Freezing one spin at a time: a lower bound for an acyclic C₁₄H₁₆ dianion in the Hubbard model

The neutral parent is C₁₄H₁₆, with the SMILES [CH2]C=CC=CC(C=C[CH2])=CC=CC=C. Its 14 carbons, numbered in that order, have one π orbital each, and the 13 bonds are 1–2–…–9, 10–11–12–13–14 and 6–10. The Hamiltonian is H = −t Σ hᵢⱼ + U Σ nᵢ↑nᵢ↓, where hᵢⱼ = Σσ (c†ᵢσ cⱼσ + h.c.) hops along a bond. Here t = 1 and U = 6, so energies are in units of t.

We bound E₀, the lowest energy of this finite lattice model with 16 π electrons, from below using only 14×14 matrices.

Bounds are rounded outwards (lower ones down, upper ones up), unless marked “about”. Gaps and percentages come from the printed numbers.

The Hückel levels are ±2.101, ±1.732, ±1.618, ±1.259, ±1, ±0.618 and 0 (twice), so 16 free electrons close a shell below a gap of 0.618. Minimizing the one-body part and the interaction separately gives about −4.66. From above, the best determinant found, which breaks spin symmetry with |n↑ − n↓| up to 0.94, gives 6.002 and a matrix-product state of bond dimension 200 gives E₀ ≤ 3.723, a correlation energy of 2.279.

Every multiplet has a state with eight electrons of each spin. Write H = H↑ + H↓, where H↑ has the up spins' one-body terms and half of the interaction. The down electrons don't move in H↑ (a Falicov–Kimball model), so its minimum is found by freezing them on eight atoms, raising those by 3, and filling the lowest eight levels. H↓ has the same minimum. There are 3,003 patterns, in 1,539 symmetry classes, and all were bounded in interval arithmetic in 0.2 s. These are the lowest eight and the highest two. A bond is cut if just one of its ends holds a frozen electron.

frozen on | equivalent patterns | bonds cut | moving electrons there | energy ≥
{2, 3, 4, 6, 8, 11, 12, 13} | 1 | 9 | 2.50 | 1.0370
{2, 3, 4, 6, 8, 10, 11, 13} | 2 | 9 | 2.50 | 1.0575
{2, 3, 4, 6, 7, 8, 11, 13} | 2 | 9 | 2.50 | 1.0729
{2, 4, 5, 6, 8, 10, 11, 13} | 1 | 9 | 2.52 | 1.0748
{2, 3, 4, 5, 6, 8, 11, 13} | 2 | 9 | 2.51 | 1.0811
{2, 4, 5, 6, 7, 8, 11, 13} | 2 | 9 | 2.51 | 1.0938
{1, 2, 4, 6, 8, 11, 12, 13} | 2 | 10 | 2.55 | 1.1843
{1, 2, 3, 6, 8, 11, 12, 13} | 2 | 8 | 2.48 | 1.1895
{1, 2, 4, 5, 8, 9, 13, 14} | 2 | 5 | 2.56 | 2.5242
{1, 3, 5, 7, 9, 10, 12, 14} | 1 | 13 | 2.78 | 2.5372

With {2, 3, 4, 6, 8, 11, 12, 13} frozen, the filled levels are −1.031, −0.507, −0.361, −0.331, −0.303, −0.049, 1.788 and 1.833, and the next is 3.147. Before rounding, the filled levels add up to the table's first energy, so E₀ ≥ 2×1.0370 = 2.0740. That closes 80% of the distance from −4.66 to the upper bound and leaves 72% of the correlation energy.

Nothing yet makes the frozen and the moving electrons share one density, as the two spins do at Sᶻ = 0 in any multiplet. Adding Σ wᵢ(nᵢ↑ − nᵢ↓) to H↑ and subtracting it from H↓ leaves H unchanged, and keeps the halves mirror images. A moving electron now pays wᵢ and a frozen one −wᵢ. The table gives mean densities per spin and atom for the pattern above, each rounded on its own, and tuned values of w, with w₁ = 0.

equivalent atoms | frozen | moving | trial state | w
1, 14 | 0 | 0.94 | 0.54 | 0
2, 13 | 1 | 0.27 | 0.55 | −0.12
3, 12 | 1 | 0.54 | 0.60 | −0.09
4, 11 | 1 | 0.28 | 0.58 | −0.09
5, 10 | 0 | 0.90 | 0.60 | −0.08
6 | 1 | 0.17 | 0.59 | −0.15
7 | 0 | 0.89 | 0.59 | −0.08
8 | 1 | 0.13 | 0.55 | −0.11
9 | 0 | 0.93 | 0.54 | 0

lowest patterns now | bonds cut | filled levels' sum ≥ | Σw over the pattern | energy ≥
{1, 4, 6, 7, 8, 9, 10, 12} | 7 | 0.8142 | −0.6 | 1.4142
{1, 4, 6, 7, 8, 11, 12, 13} | 8 | 0.6856 | −0.73 | 1.4156
{1, 4, 5, 6, 7, 8, 11, 14} | 7 | 0.8157 | −0.6 | 1.4157
{3, 5, 6, 7, 8, 9, 10, 12} | 6 | 0.7366 | −0.68 | 1.4166
{1, 2, 3, 4, 5, 7, 11, 14} | 6 | 0.8692 | −0.55 | 1.4192
{1, 4, 5, 6, 8, 11, 12, 13} | 8 | 0.6897 | −0.73 | 1.4197

So E₀ ≥ 2×1.4142 = 2.8284, and the gap shrinks by 46%, to 39% of the correlation energy. For other U and electron numbers N the same steps give:

U | N | a lowest pattern at w = 0 | bonds cut | E₀ ≥ | with tuned w | E₀ ≤ (determinant)
−4 | 16 | {1, 3, 5, 7, 9, 10, 12, 14} | 13 | −40.854 | −40.215 | −38.098
0.5 | 16 | {2, 4, 5, 6, 8, 10, 11, 13} | 9 | −14.610 | −14.445 | −14.348
2 | 16 | {2, 4, 5, 6, 8, 10, 11, 13} | 9 | −9.201 | −8.618 | −7.452
4 | 16 | {2, 3, 4, 6, 8, 11, 12, 13} | 9 | −3.170 | −2.413 | 0.272
8 | 16 | {2, 3, 4, 6, 8, 11, 12, 13} | 9 | 6.892 | 7.547 | 10.825
16 | 16 | {2, 3, 4, 5, 6, 7, 10, 13} | 5 | 24.217 | 24.729 | 27.757
6 | 14 | {1, 3, 5, 6, 8, 11, 13} | 12 | −6.593 | −6.593 | −4.213
6 | 18 | {2, 3, 4, 5, 6, 10, 11, 12, 13} | 3 | 12.374 | 13.091 | 16.468